Frustrating spins 1/2 on a 13-site fragment of the face-centred cubic lattice

All 13 sites have spin s = 1/2. H = Σ J Sᵢ·Sⱼ over 24 bonds:
J = 2 on 2–8, 2–9, 5–8, 5–11, 7–9, 7–11
J = 1 on 1–2, 1–5, 1–7, 3–8, 4–9, 6–8, 9–10, 11–12, 11–13
J = x on 2–5, 2–7, 3–6, 4–10, 5–7, 8–9, 8–11, 9–11, 12–13
As x rises from 0, bound the first point x* at which the ground state's total spin changes.

Bounds are rounded outwards (lower ones down, upper ones up), and the intercepts and slopes of the states' lines are rounded up. Percentages come from the printed bounds.

Write H = A + xB. For x ≤ 0, Lieb–Mattis applies to the sublattices {1,8,9,11} and {2…7,10,12,13}, of spins 4×1/2 = 2 and 9×1/2 = 9/2, so S = 5/2. Let E be the lowest energy with S = 5/2, and F that of the other 6 sectors. Certified diagonalization (0.2 s) gives, at x = 0:
S | multiplets | energy ≥ | slope ⟨B⟩ ≤
1/2 | 429 | −7.055 | 1.824
3/2 | 572 | −7.359 | 1.881
5/2 | 429 | −7.634 | 1.950
7/2 | 208 | −6.387 | 1.968
9/2 | 65 | −3.819 | 1.924
11/2 | 12 | 0.324 | 2.251
The one sector left out has energy ≥ 5.249.

Split B into solvable pieces, with S(…) summing spins:
  0.5 S(2,5,7)² ≥ 0.5×(1/2)×(3/2) = 0.375
  0.5 S(8,9,11)² ≥ 0.5×(1/2)×(3/2) = 0.375
  S₃·S₆ ≥ −(1/2)×(1/2 + 1) = −0.75; likewise S₄·S₁₀ and S₁₂·S₁₃
Subtract the squares' s(s+1) terms, 3×0.75 = 2.25. So B ≥ 0.375 + 0.375 − 3×0.75 − 2.25 = −3.75. By Weyl, F ≥ −7.359 − 3.75x while E's state at x = 0 gives E ≤ −7.633 + 1.95x, so x* ≥ 0.274/5.7 ≥ 0.0480.

E and F are concave, so they lie above their chords and below their states' lines ⟨A⟩ + x⟨B⟩. The spin holds while one of E's lines is under F's chords, and has changed once one of F's lines is under E's chords. A coarse scan first finds the spin changed at x = 0.5, so start there.
x = 0.5: E ≥ −6.694 with line −7.591 + 1.796x, and F ≥ −6.842 (S = 1/2) with line −6.737 − 0.207x.
  −7.591 + 1.796x minus F's chord is −0.232 at 0 and 0.149 at 0.5, so x* ≥ 0.5×0.232/0.381 ≥ 0.30.
  −6.737 − 0.207x minus E's chord is 0.897 at 0 and −0.1465 at 0.5, so x* ≤ 0.5×0.897/1.0435 ≤ 0.43.
x = 0.4: E ≥ −6.876 with line −7.609 + 1.834x, and F ≥ −6.844 (S = 3/2) with line −7.17 + 0.818x.
  [0, 0.4] is safe: at worst, at 0.4, −6.875 < −6.844.
  −7.609 + 1.834x minus F's chord is −0.0314 at 0.4 and 0.15 at 0.5, so x* ≥ 0.4 + 0.1×0.0314/0.1814 ≥ 0.417.
  −6.737 − 0.207x minus E's chord is 0.0562 at 0.4 and −0.1465 at 0.5, so x* ≤ 0.4 + 0.1×0.0562/0.2027 ≤ 0.428.
x = 0.43: E ≥ −6.8206 with line −7.6044 + 1.823x, and F ≥ −6.8283 (S = 1/2) with line −6.7528 − 0.1752x.
  −7.6044 + 1.823x minus F's chord is −0.0312 at 0.4 and 0.00779 at 0.43, so x* ≥ 0.4 + 0.03×0.0312/0.03899 ≥ 0.4240.
  −6.7528 − 0.1752x minus E's chord is 0.05312 at 0.4 and −0.007536 at 0.43, so x* ≤ 0.4 + 0.03×0.05312/0.060656 ≤ 0.4263.
x = 0.425: E ≥ −6.8297 with line −7.6052 + 1.8249x, and F ≥ −6.8274 (S = 1/2) with line −6.7537 − 0.173x.
  [0.4, 0.425] is safe: at worst, at 0.425, −6.829 < −6.828.
  −7.6044 + 1.823x minus F's chord is −0.002225 at 0.425 and 0.00779 at 0.43, so x* ≥ 0.425 + 0.005×0.002225/0.010015 ≥ 0.4261.

So 0.4261 ≤ x* ≤ 0.4263. The width is 0.047% of the lower end, and Weyl's bound reached 11% of that end. To first order in x, S = 3/2 would cross at (−7.359 + 7.634)/(1.95 − 1.881) ≈ 3.99. Classical spins start to cant near 0.500. Further diagonalization finds a ground state with S = 1/2 at x = 0.428, 0.5, 1, 1.5, 2, 3, 5 and 10.